15 free fermions in a polyomino of 15 squares

· · · A · ·
· · · B · ·
C D E F G H
· · I J · ·
K L M N · ·
· · · O · ·

A to O are unit squares. Spinless fermions fill the lowest 15 levels λₙ of the continuum −∇² in their union, which has hard walls. Bound each level and the total energy. How evenly do they spread?

Bounds are rounded outwards (lower ones down, upper ones up). Gaps and percentages come from the printed bounds.

With area 15, the Li–Yau bound on the sum is 2π×15²/15 ≥ 94.24. Cutting the region into rectangles, and freeing each side that isn't entirely wall, lowers every level. A rectangle's levels are π² times the sum of (half-waves/length)² along x and y:

piece | size | hard on | levels/π²
AB | 1×2 | left, right, top | 1 + (1/4)² = 17/16; too high: 1 + (3/4)² = 25/16
CD, KL | 2×1 | left, bottom, top | (1/4)² + 1 = 17/16; too high: (3/4)² + 1 = 25/16
EIM | 1×3 | bottom, top | 0 + (1/3)² = 1/9; 0 + (2/3)² = 4/9; 0 + 1 = 1; 1 + (1/3)² = 10/9; too high: 1 + (2/3)² = 13/9
F | 1×1 | no side | 0 + 0 = 0; 0 + 1 = 1; 1 + 0 = 1; too high: 1 + 1 = 2
GH | 2×1 | right, bottom, top | (1/4)² + 1 = 17/16; too high: (3/4)² + 1 = 25/16
JN | 1×2 | right | (1/2)² + 0 = 1/4; (1/2)² + (1/2)² = 1/2; (1/2)² + 1 = 5/4; too high: (3/2)² + 0 = 9/4
O | 1×1 | left, right, bottom | 1 + (1/2)² = 5/4; too high: 1 + (3/2)² = 13/4

Hard partitions raise every level:

piece | size | levels/π²
AB | 1×2 | 1 + (1/2)² = 5/4; 1 + 1 = 2; too high: 1 + (3/2)² = 13/4
CD, GH, KL | 2×1 | (1/2)² + 1 = 5/4; 1 + 1 = 2; too high: (3/2)² + 1 = 13/4
EFIJMN | 2×3 | (1/2)² + (1/3)² = 13/36; (1/2)² + (2/3)² = 25/36; 1 + (1/3)² = 10/9; (1/2)² + 1 = 5/4; 1 + (2/3)² = 13/9; 1 + 1 = 2; too high: (1/2)² + (4/3)² = 73/36
O | 1×1 | 1 + 1 = 2; too high: 1 + 2² = 5

Crouzeix–Raviart levels μₙ on triangles of diameter at most h give 1/λₙ ≤ 1/μₙ + (0.1893h)² (Liu). This proves λ₁₇ ≥ 20.8, which lets the Lehmann–Goerisch method turn 16 piecewise polynomial Ritz functions into lower bounds. Level by level, there are four lower bounds and two upper ones:

n | ≥ cut | ≥ enclosing 6×6 box | ≥ Liu | ≥ Lehmann | ≤ Ritz | ≤ partitioned
1 | 0 | 0.54 | 3.14 | 3.17982 | 3.17984 | 3.57
2 | 1.09 | 1.37 | 5.50 | 5.59193 | 5.59197 | 6.86
3 | 2.46 | 1.37 | 8.25 | 8.39894 | 8.39902 | 10.97
4 | 4.38 | 2.19 | 9.50 | 9.63466 | 9.63472 | 12.34
5 | 4.93 | 2.74 | 9.99 | 10.14054 | 10.14061 | 12.34
6 | 9.86 | 2.74 | 11.38 | 11.51068 | 11.51075 | 12.34
7 | 9.86 | 3.56 | 11.54 | 11.66646 | 11.66651 | 12.34
8 | 9.86 | 3.56 | 11.85 | 11.97713 | 11.97718 | 12.34
9 | 10.48 | 4.66 | 12.42 | 12.57063 | 12.57070 | 14.26
10 | 10.48 | 4.66 | 14.14 | 14.34998 | 14.35006 | 19.74
11 | 10.48 | 4.93 | 14.57 | 14.81221 | 14.81233 | 19.74
12 | 10.48 | 5.48 | 15.51 | 15.82159 | 15.82180 | 19.74
13 | 10.96 | 5.48 | 16.43 | 16.71485 | 16.71503 | 19.74
14 | 12.33 | 6.85 | 17.34 | 17.64462 | 17.64479 | 19.74
15 | 12.33 | 6.85 | 19.32 | 19.69840 | 19.69910 | 19.74

Below, bracketing sums the cut and partitioned columns, and the finer Liu row and the last row sum theirs. The other rows are separate runs. Rows with a polynomial degree use Lehmann–Goerisch and Ritz, on meshes that are plain or graded towards the re-entrant corners. Liu's totals are compared with the last upper bound.

method | size | total ≥ | total ≤ | gap/upper | time
bracketing | 8 and 6 pieces | 119 | 216 | 45% | –
Liu, h = 0.50 | 332 edges | 150.2 | – | 18% | 50 ms
Liu, h = 0.13 | 5648 edges | 180.8 | – | 1.6% | 0.7 s
degree 2 | 93 functions | no bound, as Ritz value 16 is 23.44 | 195.9 | – | 8 ms
degree 3 | 229 functions | 178.1 | 184.8 | 3.6% | 30 ms
degree 3, graded | 841 functions | 182.6 | 184.1 | 0.81% | 80 ms
degree 5, graded | 4161 functions | 183.7124 | 183.7145 | 0.0011% | 0.4 s

A uniform gas would have 1.00 particles per unit area. The trial determinant has these densities, uncertified:

   ·    ·    · 0.80    ·    ·
   ·    ·    · 1.01    ·    ·
0.73 0.95 1.18 1.43 0.94 0.72
   ·    · 1.19 1.22    ·    ·
0.74 0.96 1.15 1.16    ·    ·
   ·    ·    · 0.82    ·    ·